Levels of a Cornell potential with a softened coupling for bottom–charm mesons, bounded by its classical partition function

In the continuum in three dimensions, H = −0.4∇² + V(r), in GeV and GeV⁻¹, for a reduced mass of 1.25, with V(r) = −0.6(1 − e^(−r))/r + 0.16r. Bound the lowest level E for ℓ = 0, 1, 2, 3, 6, 7 and 8, from integrals of the Boltzmann factor e^(−tV). Errors, in brackets, are relative to the kinetic energy.

Bounds are rounded outwards (lower ones down, upper ones up). Errors come from the printed numbers, unless stated otherwise.

Dividing out r^ℓ makes each of these levels a ground state in D = 3 + 2ℓ dimensions. There the classical partition function is Z = cJ/(0.4t)^(D/2), with J = ∫r^(D−1) e^(−tV) dr and c = 2^(1−D)/Γ(D/2). Golden–Thompson gives e^(−tE) ≤ Z for every t (Symanzik's bound). One can instead bound the kinetic energy by the density's entropy (log-Sobolev), and then use Gibbs' variational principle. That raises the bound to E ≥ (D ln(e/2) − ln Z)/t, which is exact for an oscillator. For comparison, Hardy's inequality gives E ≥ min[V + 0.1(D − 2)²/r²]. From above, ψ = e^(−tV/2) has the energy ⟨V⟩ + 0.1t²⟨V′²⟩, where V′ = 0.16 + 0.6(1 − e^(−r))/r² − 0.6e^(−r)/r. Integrals are enclosed in interval arithmetic, and errors are measured from the middle of a validated node count's interval.

For ℓ = 0, D = 3, c = 1/(2√π) and 0.2257 < E < 0.2258, with a kinetic energy near 0.228.
- Hardy's inequality gives the minimum of V + 0.1/r², at r ≈ 0.84, so E ≥ −0.13 (156%).
- Symanzik, at t = 7.9: J ≈ 10.84 and ln Z ≈ −0.608, so E ≥ 0.076 (66%).
- Log-Sobolev, at t = 6.7: J ≈ 10.001, so tE is at least about 0.9206 + 0.4416, and E ≥ 0.203 (10%). Numerically, Gibbs' step causes 84% of the unrounded error.
- The trial state, at t = 5.9: ⟨V⟩ ≈ 0.0750 and ⟨V′²⟩ ≈ 0.0744833, so E ≤ 0.335 (48%).

The log-Sobolev bound in the other sectors:
ℓ | c | t | J | ln Z | lower
1 | 1/(12√π) | 8.4 | 30.548 | −2.6678 | 0.500 (6.5%)
2 | 1/(120√π) | 9.8 | 156.82 | −5.0861 | 0.738 (4.5%)
3 | 1/(1680√π) | 11 | 1166.0 | −7.6048 | 0.942 (3.3%)
6 | 1/(17297280√π) | 13.6 | 2830750 | −15.08572 | 1.4476 (1.6%)
7 | 1/(518918400√π) | 14.3 | 5.81205×10⁷ | −17.58533 | 1.5945 (1.3%)
8 | 1/(17643225600√π) | 15 | 1.32481×10⁹ | −20.18316 | 1.7342 (1.1%)

The other two lower bounds, the trial state's upper bound, and the true level with its uncertified kinetic energy:
ℓ | Hardy | Symanzik | trial state | E between | ⟨T⟩
1 | 0.284 (79%) | 0.331 (63%) | 0.608 (29%) | 0.5195 and 0.5196 | 0.300
2 | 0.565 (53%) | 0.534 (61%) | 0.825 (20%) | 0.7541 and 0.7542 | 0.358
3 | 0.791 (40%) | 0.710 (60%) | 1.015 (14%) | 0.9556 and 0.9557 | 0.411
6 | 1.327 (23%) | 1.138 (58%) | 1.492 (6.5%) | 1.45630 and 1.45631 | 0.551
7 | 1.479 (21%) | 1.261 (57%) | 1.633 (5.2%) | 1.60231 and 1.60232 | 0.594
8 | 1.624 (18%) | 1.378 (57%) | 1.769 (4.3%) | 1.74136 and 1.74137 | 0.636

Hardy beats Symanzik for ℓ = 2, 3, 6, 7 and 8, but never beats log-Sobolev here.